A sum of squares for eight Majorana fermions with six couplings

The γᵢ are Hermitian, with γᵢγⱼ + γⱼγᵢ = 2δᵢⱼ, and act on 16 states, of both fermion parities. A string is a Hermitian product such as iγ₁γ₂, and squares to 1. Enclose the lowest eigenvalue E₀ of
  (a) H = −iγ₁γ₃ − 2γ₁γ₂γ₃γ₇ + 2γ₁γ₂γ₅γ₇ − 3γ₁γ₄γ₆γ₇ − 3γ₁γ₅γ₆γ₇ + 3γ₄γ₅γ₇γ₈
  (b) H = −2iγ₁γ₃ + γ₁γ₂γ₃γ₇ − 2γ₁γ₂γ₅γ₇ + γ₁γ₄γ₆γ₇ + 2γ₁γ₅γ₆γ₇ + γ₄γ₅γ₇γ₈
  (c) H = −iγ₁γ₃ + 2γ₁γ₂γ₃γ₇ − γ₁γ₂γ₅γ₇ − γ₁γ₄γ₆γ₇ − γ₁γ₅γ₆γ₇ + γ₄γ₅γ₇γ₈

Bounds are rounded outwards (lower ones down, upper ones up). Unless stated otherwise, percentages come from the rounded numbers as printed.

(a) Giving each term its own lowest eigenvalue, E₀ ≥ −14. The aim is to write the energy as a constant plus squares A†A, whose means cannot be negative. Take
  A₁ = 6γ₁γ₂γ₃γ₇ + 2γ₃γ₅ − iγ₂γ₇ + 3γ₂γ₃γ₄γ₆ + 3γ₂γ₃γ₅γ₆
    A₁†A₁ = 59 + 24γ₁γ₂γ₅γ₇ − 12iγ₁γ₃ − 36γ₁γ₄γ₆γ₇ − 36γ₁γ₅γ₆γ₇ − 12γ₂γ₄γ₅γ₆
  A₂ = 9γ₁γ₂γ₅γ₇ + 2γ₁γ₄γ₆γ₇ + 4γ₃γ₅ − 6γ₁γ₂γ₄γ₈
    A₂†A₂ = 137 + 36γ₂γ₄γ₅γ₆ − 72γ₁γ₂γ₃γ₇ + 108γ₄γ₅γ₇γ₈ − 24γ₂γ₆γ₇γ₈
Let W = 3A₁†A₁ + A₂†A₂, and compare it with the energy term by term:
operator | coefficient in W | in 36H
iγ₁γ₃ | 3·(−12) = −36 | −36
γ₁γ₂γ₃γ₇ | −72 | −72
γ₁γ₂γ₅γ₇ | 3·24 = 72 | 72
γ₁γ₄γ₆γ₇ | 3·(−36) = −108 | −108
γ₁γ₅γ₆γ₇ | 3·(−36) = −108 | −108
γ₄γ₅γ₇γ₈ | 108 | 108
γ₂γ₄γ₅γ₆ | 3·(−12) + 36 = 0 | 0
γ₂γ₆γ₇γ₈ | −24 | 0
1 | 3·59 + 137 = 314 | 0
So 36H = W − 314 + 24γ₂γ₆γ₇γ₈. As ⟨W⟩ ≥ 0 and no string's mean exceeds 1 in size, E₀ ≥ (−314 − 24)/36 = −169/18 ≥ −9.3889.

For an upper bound, start from the uniform mixture with γ₁γ₂γ₅γ₇ = γ₄γ₅γ₇γ₈ = −1, γ₁γ₄γ₆γ₇ = 1. With c = cos θ and s = sin θ, U = exp(iθG/2) has U†PU = cP + i·sPG if P anticommutes with G. Apply U in turn for
  G = iγ₂γ₆, c₁ = 15/17, s₁ = 8/17
  G = iγ₁γ₂γ₃γ₄γ₅γ₈, c₂ = 12/13, s₂ = 5/13
  G = γ₃γ₄γ₆γ₇, c₃ = 40/41, s₃ = −9/41
Only products of the fixed strings have nonzero means in the starting state, so ⟨iγ₁γ₃⟩ = −c₁s₃ = 135/697, ⟨γ₁γ₂γ₃γ₇⟩ = s₂ = 5/13, ⟨γ₁γ₂γ₅γ₇⟩ = −c₁c₂c₃ = −7200/9061, ⟨γ₁γ₄γ₆γ₇⟩ = c₁c₃ = 600/697, ⟨γ₁γ₅γ₆γ₇⟩ = s₁ = 8/17, ⟨γ₄γ₅γ₇γ₈⟩ = −c₂ = −12/13. This gives ⟨H⟩ = −135/697 − 2·(5/13) + 2·(−7200/9061) − 3·(600/697) − 3·(8/17) + 3·(−12/13) = −6493/697 ≤ −9.3156.

Hence −9.3889 ≤ E₀ ≤ −9.3156, a gap of 0.79% of the trial energy's depth below the spectrum's mean (at 0). Numerically (uncertified) E₀ ≈ −9.3377, so the lower bound has 70% of the slack. Of the unrounded lower bound's slack in the ground state, in shares rounded to add up, the squares in turn hold 76%, 24%, and the leftover terms 0%.

(b) Term by term, E₀ ≥ −9. Take
  A₁ = 4γ₁γ₂γ₅γ₇ + γ₁γ₄γ₆γ₇ − 2γ₃γ₅ − 2γ₁γ₂γ₄γ₈
    A₁†A₁ = 25 + 8γ₂γ₄γ₅γ₆ + 16γ₁γ₂γ₃γ₇ + 16γ₄γ₅γ₇γ₈ − 4γ₂γ₆γ₇γ₈
  A₂ = 2 − 4γ₁γ₂γ₅γ₇ + 2γ₂γ₆ − 2iγ₂γ₃γ₅γ₇ − γ₂γ₄γ₅γ₆
    A₂†A₂ = 29 − 16γ₁γ₂γ₅γ₇ − 4γ₂γ₄γ₅γ₆ + 16γ₁γ₅γ₆γ₇ − 16iγ₁γ₃ + 8γ₁γ₄γ₆γ₇
Let W = A₁†A₁ + 2A₂†A₂:
operator | in W | in 16H
iγ₁γ₃ | 2·(−16) = −32 | −32
γ₁γ₂γ₃γ₇ | 16 | 16
γ₁γ₂γ₅γ₇ | 2·(−16) = −32 | −32
γ₁γ₄γ₆γ₇ | 2·8 = 16 | 16
γ₁γ₅γ₆γ₇ | 2·16 = 32 | 32
γ₄γ₅γ₇γ₈ | 16 | 16
γ₂γ₄γ₅γ₆ | 8 + 2·(−4) = 0 | 0
γ₂γ₆γ₇γ₈ | −4 | 0
1 | 25 + 2·29 = 83 | 0
So 16H = W − 83 + 4γ₂γ₆γ₇γ₈. Thus E₀ ≥ (−83 − 4)/16 = −87/16 = −5.4375.

For an upper bound, start from the uniform mixture with γ₁γ₂γ₅γ₇ = 1, γ₁γ₄γ₆γ₇ = γ₄γ₅γ₇γ₈ = −1. Apply U in turn for
  G = iγ₄γ₅, c₁ = 4/5, s₁ = 3/5
  G = γ₃γ₄γ₆γ₇, c₂ = 4/5, s₂ = 3/5
  G = iγ₁γ₂γ₃γ₄γ₅γ₈, c₃ = 12/13, s₃ = −5/13
Then ⟨iγ₁γ₃⟩ = c₁s₂ = 12/25, ⟨γ₁γ₂γ₃γ₇⟩ = s₃ = −5/13, ⟨γ₁γ₂γ₅γ₇⟩ = c₁c₂c₃ = 192/325, ⟨γ₁γ₄γ₆γ₇⟩ = −c₁c₂ = −16/25, ⟨γ₁γ₅γ₆γ₇⟩ = −s₁ = −3/5, ⟨γ₄γ₅γ₇γ₈⟩ = −c₃ = −12/13. This gives ⟨H⟩ = −2·(12/25) − 5/13 − 2·(192/325) − 16/25 + 2·(−3/5) − 12/13 = −1719/325 ≤ −5.2892.

Hence −5.4375 ≤ E₀ ≤ −5.2892, a gap of 2.8% of the trial energy's depth below the spectrum's mean (at 0). Numerically E₀ ≈ −5.3645, so the upper bound has 51% of the slack. The squares hold 60%, 40%, and the leftover terms 0%.

(c) Term by term, E₀ ≥ −7. Take
  A₁ = 6 − 3iγ₁γ₃ − 3γ₁γ₄γ₆γ₇ − 3γ₁γ₅γ₆γ₇ − γ₁γ₂γ₄γ₈
    A₁² = 64 − 36iγ₁γ₃ − 36γ₁γ₄γ₆γ₇ − 36γ₁γ₅γ₆γ₇ − 12γ₁γ₂γ₄γ₈ + 6γ₂γ₆γ₇γ₈
  A₂ = 3γ₁γ₄γ₆γ₇ − 2γ₂γ₃γ₄γ₆ − γ₂γ₄γ₅γ₆ + γ₁γ₅γ₆γ₈
    A₂² = 15 + 12γ₁γ₂γ₃γ₇ − 6γ₁γ₂γ₅γ₇ + 6γ₄γ₅γ₇γ₈ + 2γ₁γ₂γ₄γ₈
Let W = A₁² + 6A₂²:
operator | in W | in 36H
iγ₁γ₃ | −36 | −36
γ₁γ₂γ₃γ₇ | 6·12 = 72 | 72
γ₁γ₂γ₅γ₇ | 6·(−6) = −36 | −36
γ₁γ₄γ₆γ₇ | −36 | −36
γ₁γ₅γ₆γ₇ | −36 | −36
γ₄γ₅γ₇γ₈ | 6·6 = 36 | 36
γ₁γ₂γ₄γ₈ | −12 + 6·2 = 0 | 0
γ₂γ₆γ₇γ₈ | 6 | 0
1 | 64 + 6·15 = 154 | 0
So 36H = W − 154 − 6γ₂γ₆γ₇γ₈. Thus E₀ ≥ (−154 − 6)/36 = −40/9 ≥ −4.4445.

For an upper bound, start from the uniform mixture with iγ₁γ₃ = 1, iγ₂γ₇ = −1. Apply U in turn for
  G = γ₃γ₄γ₆γ₇, c₁ = 21/29, s₁ = 20/29
  G = γ₃γ₅γ₆γ₇, c₂ = 21/29, s₂ = 20/29
  G = iγ₁γ₂γ₃γ₄γ₅γ₈, c₃ = 15/17, s₃ = 8/17
  G = iγ₃γ₅, c₄ = 24/25, s₄ = −7/25
Then ⟨iγ₁γ₃⟩ = c₁c₂c₄ = 10584/21025, ⟨γ₁γ₂γ₃γ₇⟩ = −c₃c₄ = −72/85, ⟨γ₁γ₂γ₅γ₇⟩ = −c₃s₄ = 21/85, ⟨γ₁γ₄γ₆γ₇⟩ = s₁ = 20/29, ⟨γ₁γ₅γ₆γ₇⟩ = c₁s₂c₄ = 2016/4205, ⟨γ₄γ₅γ₇γ₈⟩ = −s₃c₄ = −192/425. This gives ⟨H⟩ = −10584/21025 + 2·(−72/85) − 21/85 − 20/29 − 2016/4205 − 192/425 ≤ −4.0654.

Hence −4.4445 ≤ E₀ ≤ −4.0654, a gap of 9.3% of the trial energy's depth below the spectrum's mean (at 0). Numerically E₀ ≈ −4.3760, so the upper bound has 82% of the slack. The squares hold 33%, 67%, and the leftover terms 0%.